A particle in a wavy disc with the harmonics 1, 3 and 6

A hard wall follows (ρ cos t, ρ sin t), with ρ = 1 + 0.15 cos t + 0.1 cos 3t − 0.02 cos 6t. Bound the lowest eigenvalue λ of the continuum −∇² inside.

Bounds, including those on the sums u and v, are rounded outwards (lower ones down, upper ones up). Percentages come from the printed bounds.

The area is 1.01645π, so Faber–Krahn gives λ ≥ 5.689. In polar coordinates, these two sums solve −∇²ψ = k²ψ exactly, for k = 2.39 and 2.46:

u = J₀(2.39r) + 0.36 J₁(2.39r) cos θ − 0.04 J₂(2.39r) cos 2θ + 0.73 J₃(2.39r) cos 3θ − 0.41 J₄(2.39r) cos 4θ + 1.3 J₅(2.39r) cos 5θ − 14 J₆(2.39r) cos 6θ + 30 J₇(2.39r) cos 7θ
v = J₀(2.46r) + 0.41 J₁(2.46r) cos θ − 0.03 J₂(2.46r) cos 2θ + 0.75 J₃(2.46r) cos 3θ − 0.44 J₄(2.46r) cos 4θ + 1.1 J₅(2.46r) cos 5θ − 12 J₆(2.46r) cos 6θ + 24 J₇(2.46r) cos 7θ

Along the part of the wall that symmetry doesn't repeat, with each term rounded to three decimals and left out if that gives zero:

t | r | u on the wall | v on the wall
0° | 1.230 | −0.239 + 0.130 − 0.019 + 0.218 − 0.051 + 0.051 − 0.143 + 0.067 = 0.014 | −0.269 + 0.135 − 0.015 + 0.235 − 0.060 + 0.049 − 0.143 + 0.065 = −0.003
15° | 1.216 | −0.226 + 0.130 − 0.017 + 0.151 − 0.025 + 0.013 − 0.016 = 0.010 | −0.257 + 0.136 − 0.013 + 0.163 − 0.029 + 0.012 − 0.015 = −0.003
30° | 1.150 | −0.163 + 0.133 − 0.009 + 0.021 − 0.033 + 0.099 − 0.038 = 0.010 | −0.197 + 0.142 − 0.007 + 0.024 − 0.032 + 0.100 − 0.036 = −0.006
45° | 1.035 | −0.036 + 0.128 − 0.109 + 0.029 − 0.017 + 0.015 = 0.010 | −0.071 + 0.141 − 0.120 + 0.035 − 0.016 + 0.015 = −0.016
60° | 0.955 | 0.065 + 0.098 + 0.008 − 0.129 + 0.011 + 0.008 − 0.036 + 0.006 = 0.031 | 0.029 + 0.109 + 0.006 − 0.142 + 0.013 + 0.008 − 0.036 + 0.006 = −0.007
75° | 0.968 | 0.048 + 0.050 + 0.014 − 0.094 − 0.012 + 0.017 − 0.013 = 0.010 | 0.012 + 0.056 + 0.011 − 0.103 − 0.014 + 0.017 − 0.013 = −0.034
90° | 1.020 | −0.017 + 0.017 − 0.028 + 0.051 = 0.023 | −0.053 + 0.013 − 0.033 + 0.052 = −0.021
105° | 1.032 | −0.031 − 0.047 + 0.015 + 0.109 − 0.014 − 0.023 + 0.021 = 0.030 | −0.067 − 0.052 + 0.012 + 0.119 − 0.017 − 0.022 + 0.020 = −0.007
120° | 1.005 | 0.001 − 0.094 + 0.009 + 0.145 + 0.013 − 0.011 − 0.047 − 0.009 = 0.007 | −0.035 − 0.103 + 0.007 + 0.159 + 0.016 − 0.010 − 0.048 − 0.009 = −0.023
135° | 0.965 | 0.053 − 0.137 + 0.093 + 0.023 + 0.012 − 0.010 = 0.034 | 0.017 − 0.152 + 0.102 + 0.027 + 0.012 − 0.009 = −0.003
150° | 0.890 | 0.151 − 0.176 − 0.008 + 0.009 + 0.011 + 0.024 + 0.007 = 0.018 | 0.116 − 0.198 − 0.006 + 0.010 + 0.010 + 0.024 + 0.007 = −0.037
165° | 0.784 | 0.297 − 0.202 − 0.011 − 0.057 − 0.006 − 0.002 + 0.001 = 0.020 | 0.265 − 0.230 − 0.009 − 0.063 − 0.007 − 0.002 + 0.001 = −0.045
180° | 0.730 | 0.372 − 0.209 − 0.012 − 0.067 − 0.008 − 0.005 − 0.008 − 0.002 = 0.061 | 0.342 − 0.238 − 0.009 − 0.074 − 0.010 − 0.005 − 0.008 − 0.002 = −0.004

A fine grid with a bound on the second derivative proves u ≥ 0.0056 and v ≤ −0.0019 on the whole wall. As v(0) = 1, a nodal domain of v lies inside, so λ ≤ 2.46² = 6.0516. If u were negative somewhere inside, that nodal domain would have the level 2.39², and so by Faber–Krahn an area of at least 1.012π. For r ≤ 0.1, |Jₘ(x)| ≤ (x/2)ᵐ/m! gives u ≥ J₀(0.239) − 0.044 > 0. The remaining area 1.00645π is too small. So u is positive, and by Barta λ ≥ 2.39² = 5.7121. Linear programs for the coefficients, which must leave a margin for the gaps in the grid, give:

highest order | lower | upper | gap/upper | time
0 | 3.8 | 10.9 | 65% | 0.2 s
1 | 4.89 | 7.40 | 34% | 0.3 s
2 | 4.90 | 7.32 | 33% | 0.4 s
4 | 5.50 | 6.28 | 12% | 0.5 s
7 | 5.77 | 6.02 | 4.2% | 0.7 s
11 | 5.83 | 5.96 | 2.2% | 1.0 s
17 | 5.876 | 5.917 | 0.69% | 1.7 s

The best lower bound, 5.876, beats Faber–Krahn by 3.3%.